Borromean windows of AABB and its parts, in Yukawa wells

Particles move in the three-dimensional continuum at zero total momentum, with H = Σkᵢpᵢ² + gΣxᵢⱼ v(rᵢⱼ), p = −i∇ and v(r) = −exp(−r)/r. Here k = ħ²/2m is 1 for A and 1/3 for B, and x is 0 for AA, 1 for AB and 0.25 for BB. Like particles are bosons. For AAB, ABB and AABB, numbered as written, bound the critical g above which H has negative spectrum. Which can be bound while none of their parts is?

Bounds are rounded outwards (lower ones down, upper ones up), which can only narrow a proved window. The table's ratios come from the printed bounds, and are also rounded outwards.

Counting nodes at zero energy shows that p² + gv first binds at g₀ ∈ [1.6798, 1.6799]. So a pair binds at g₀(kᵢ + kⱼ)/x, which is in [2.239, 2.240] for AB and [4.479, 4.480] for BB.
If the kinetic energy T is at least Σaᵢⱼpᵢⱼ², with each pᵢⱼ conjugate to rᵢⱼ, then H ≥ 0 for g ≤ g₀ min(a/x). The naive shares (kᵢ + kⱼ)/(number of bodies − 1) drop each pair's overall motion, and Hall and Post's (kᵢ + kⱼ)(mᵢ + mⱼ)/Σm do not. Better still, take a simplex with squared edges Dᵢⱼ, put (Dⱼₗ − Dᵢₗ)/2Dᵢⱼ of each spectator's pₗ into pᵢⱼ, match T whenever pᵢ = −pⱼ and the rest vanish, and tune D until a is nearly proportional to x. Shares and their equations are exact rationals, used unrounded, and decimals of a/x are rounded down. In the other direction, a trial state has negative energy above g = ⟨T⟩/⟨−Σxv⟩.

AAB. For AB, the naive a/x = 2/3 gives 1.119, and Hall and Post's 16/15 gives 1.791. Edges D₁₂ = 61 and D₁₃ = 35 give p₁₂ = (p₁ − p₂)/2 and p₁₃ = (p₁ − p₃)/2 − (13/35)p₂. Matching needs
a₁₂ + 1.5188 a₁₃ ≈ 2
(1/4) a₁₂ + 1.0165 a₁₃ ≈ 1.333
so T ≈ 0.01260 p₁₂² + 1.309 (p₁₃² + p₂₃²). Now a/x ≥ 1.308, and nothing binds up to 2.197. A Gaussian with ⟨r²⟩ ≈ (7.07, 4.05) has ⟨T⟩ ≤ 1.459 and ⟨Σxv⟩ ≤ −0.4102, so its energy is negative from g = 3.557.

ABB. For AB and BB, the naive a/x = (2/3, 4/3) gives 1.119, and Hall and Post's (16/21, 16/7) gives 1.279. Edges D₁₂ = 13 and D₂₃ = 12 give p₁₂ = (p₁ − p₂)/2 − (1/26)p₃ and p₂₃ = (p₂ − p₃)/2. Matching needs
(218/169) a₁₂ + (1/4) a₂₃ = 4/3
(72/169) a₁₂ + a₂₃ = 2/3
so T = (1183/1200) (p₁₂² + p₁₃²) + (37/150) p₂₃². Now a/x ≥ (0.9858, 0.9866), and nothing binds up to 1.655. A Gaussian with ⟨r²⟩ ≈ (4.08, 3.78) has ⟨T⟩ ≤ 1.233 and ⟨Σxv⟩ ≤ −0.4613, so its energy is negative from g = 2.673.

AABB. For AB and BB, the naive a/x = (4/9, 8/9) gives 0.746, and Hall and Post's (2/3, 2) gives 1.119. Edges D₁₂ = 82, D₁₃ = 54 and D₃₄ = 39 give p₁₂ = (p₁ − p₂)/2, p₁₃ = (p₁ − p₃)/2 − (7/27)p₂ − (5/36)p₄ and p₃₄ = (p₃ − p₄)/2. Matching needs
a₁₂ + 2.3059 a₁₃ ≈ 2
(1/4) a₁₂ + 1.4806 a₁₃ + (1/4) a₃₄ ≈ 1.333
0.5216 a₁₃ + a₃₄ ≈ 0.6667
so T ≈ 0.01322 p₁₂² + 0.8616 (p₁₃² + p₁₄² + p₂₃² + p₂₄²) + 0.2172 p₃₄². Now a/x ≥ (0.8616, 0.8689), and nothing binds up to 1.447. A Gaussian with ⟨r²⟩ ≈ (6.29, 4.15, 3.03) has ⟨T⟩ ≤ 2.037 and ⟨Σxv⟩ ≤ −0.8688, so its energy is negative from g = 2.345.

Sums of correlated Gaussians (their number and time in brackets) give upper bounds. A cluster also has negative spectrum once any part of it does, which gives the better upper bound 2.240 for AAB (from AB). The last column is the critical g relative to the g at which one of the cluster's pairs first binds, so it is at most 1.
cluster | critical g ≥ | ≤, small basis | ≤, large basis | ratio
AAB | 2.197 | 2.251 (8, 0.09 s) | 2.244 (32, 0.6 s) | [0.980, 1.000]
ABB | 1.655 | 2.011 (8, 0.1 s) | 1.987 (32, 0.9 s) | [0.738, 0.888]
AABB | 1.447 | 1.828 (10, 0.3 s) | 1.812 (48, 7.4 s) | [0.645, 0.810]
For AAB no window below the pair's 2.239 is proved. ABB is bound with no bound part for 1.987 < g ≤ 2.239. AABB has negative spectrum before any pair does, but ABB is only excluded up to 1.655, so which of them binds first is undecided.